Six particles with a power-law potential in two dimensions: the lowest level of each permutation symmetry

Six particles of equal mass move in the two-dimensional continuum at zero total momentum, with H = Σpᵢ²/2m + Σv(rᵢⱼ) over 15 pairs and v(r) = r⁴. Units are ħ = m = 1. Functions of their positions are sorted by Young diagrams, from the symmetric [6] to the antisymmetric [1,1,1,1,1,1]. Bound the bottom E of the spectrum for each diagram. Which orderings follow?

Bounds and ranges are rounded outwards (lower ends down, upper ends up). Gaps come from the printed numbers.

Pairs. At zero total momentum H is the sum over pairs of ap² + v with a = 2/6 (Hall–Post), so an even pair is above that operator's lowest even level, and an odd pair above its lowest odd one. These are at least 1.127 and 2.593. On average, even pairs outnumber odd ones by the diagram's content, Σ(column − row).
Stars. H is also half the sum, over each choice of a central particle, of the others moving independently around it in ap² + v with a = 1/5 (Lévy-Leblond). They must fill its levels as if each column of the diagram were one kind of fermion. Let Fₙ be the sum of the lowest n states; labels such as 1p count the levels within a partial wave. A column of length n then contributes [(6 − n)Fₙ + nFₙ₋₁]/2. The lowest states are at or above 0.801 (1s), 1.844 (1p ×2) and 3.053 (1d ×2).
diagram | content | even, odd pairs | pairs: E ≥
[6] | 15 | 15, 0 | 16.90
[5,1] | 9 | 12, 3 | 21.30
[4,2] | 5 | 10, 5 | 24.23
[4,1,1] | 3 | 9, 6 | 25.70
[3,3] | 3 | 9, 6 | 25.70
[3,2,1] | 0 | 7.5, 7.5 | 27.90
[3,1,1,1] | −3 | 6, 9 | 30.09
[2,2,2] | −3 | 6, 9 | 30.09
[2,2,1,1] | −5 | 5, 10 | 31.56
[2,1,1,1,1] | −9 | 3, 12 | 34.49
[1,1,1,1,1,1] | −15 | 0, 15 | 38.89
Stars beat pairs for none of these; for [1,1,1,1,1,1] they give 3 F₅ ≥ 31.78.

Upper bounds come from one determinant for each column, a product that has exactly that symmetry because the columns fill nested sets of oscillator orbitals, the lowest being exp(−r²/2s), filled in the order x, y, xx, xy, …. With Q quanta, their internal kinetic energy is (Q + 5)/2s, and their potential energy is a sum of Talmi integrals Iₖ, the means of v in the densities r²ᵏ exp(−r²/2s). As v is convex in r², any tangent α + λr² lies below it, and that solvable problem bounds E from the same side (envelope theory). The gap to the best lower bound is relative to the trial state's kinetic energy.
diagram | Q | ⟨V⟩ | s | E ≤ | envelope: E ≥ | gap
[6] | 0 | 15I₀ | 0.218 | 17.18 | 13.62 | 2.4%
[5,1] | 1 | 12I₀ + 3I₁ | 0.207 | 21.70 | 17.37 | 2.8%
[4,2] | 2 | (39/4)I₀ + (9/2)I₁ + (3/4)I₂ | 0.199 | 26.38 | 21.34 | 12%
[4,1,1] | 2 | 9I₀ + 6I₁ | 0.201 | 26.14 | 21.34 | 2.5%
[3,3] | 3 | (33/4)I₀ + (9/2)I₁ + (9/4)I₂ | 0.192 | 31.23 | 25.50 | 27%
[3,2,1] | 3 | 7I₀ + 7I₁ + I₂ | 0.194 | 30.86 | 25.50 | 14%
[3,1,1,1] | 4 | (23/4)I₀ + (35/4)I₁ − (7/4)I₂ + (9/4)I₃ | 0.186 | 36.38 | 29.84 | 26%
[2,2,2] | 4 | 5I₀ + 8I₁ + 2I₂ | 0.19 | 35.53 | 29.84 | 23%
[2,2,1,1] | 5 | (69/16)I₀ + (153/16)I₁ − (33/16)I₂ + (51/16)I₃ | 0.181 | 41.39 | 34.34 | 26%
[2,1,1,1,1] | 6 | (21/8)I₀ + (93/8)I₁ − (33/8)I₂ + (39/8)I₃ | 0.177 | 46.49 | 38.99 | 24%
[1,1,1,1,1,1] | 8 | 15I₁ − 9I₂ + 9I₃ | 0.171 | 56.96 | 48.72 | 22%

What follows. The bounds order 43 of the 55 pairs of diagrams, through chains of these steps: [6] is below [5,1]; [5,1] is below [4,2], [4,1,1] and [3,3]; [4,2] and [4,1,1] are below [3,2,1], [3,1,1,1] and [2,2,2]; [3,3] and [3,2,1] are below [2,2,1,1] and [2,1,1,1,1]; [3,1,1,1] and [2,2,2] are below [2,1,1,1,1]; [2,2,1,1] and [2,1,1,1,1] are below [1,1,1,1,1,1]. The step from [6] to [5,1] costs between 4.12 and 4.80.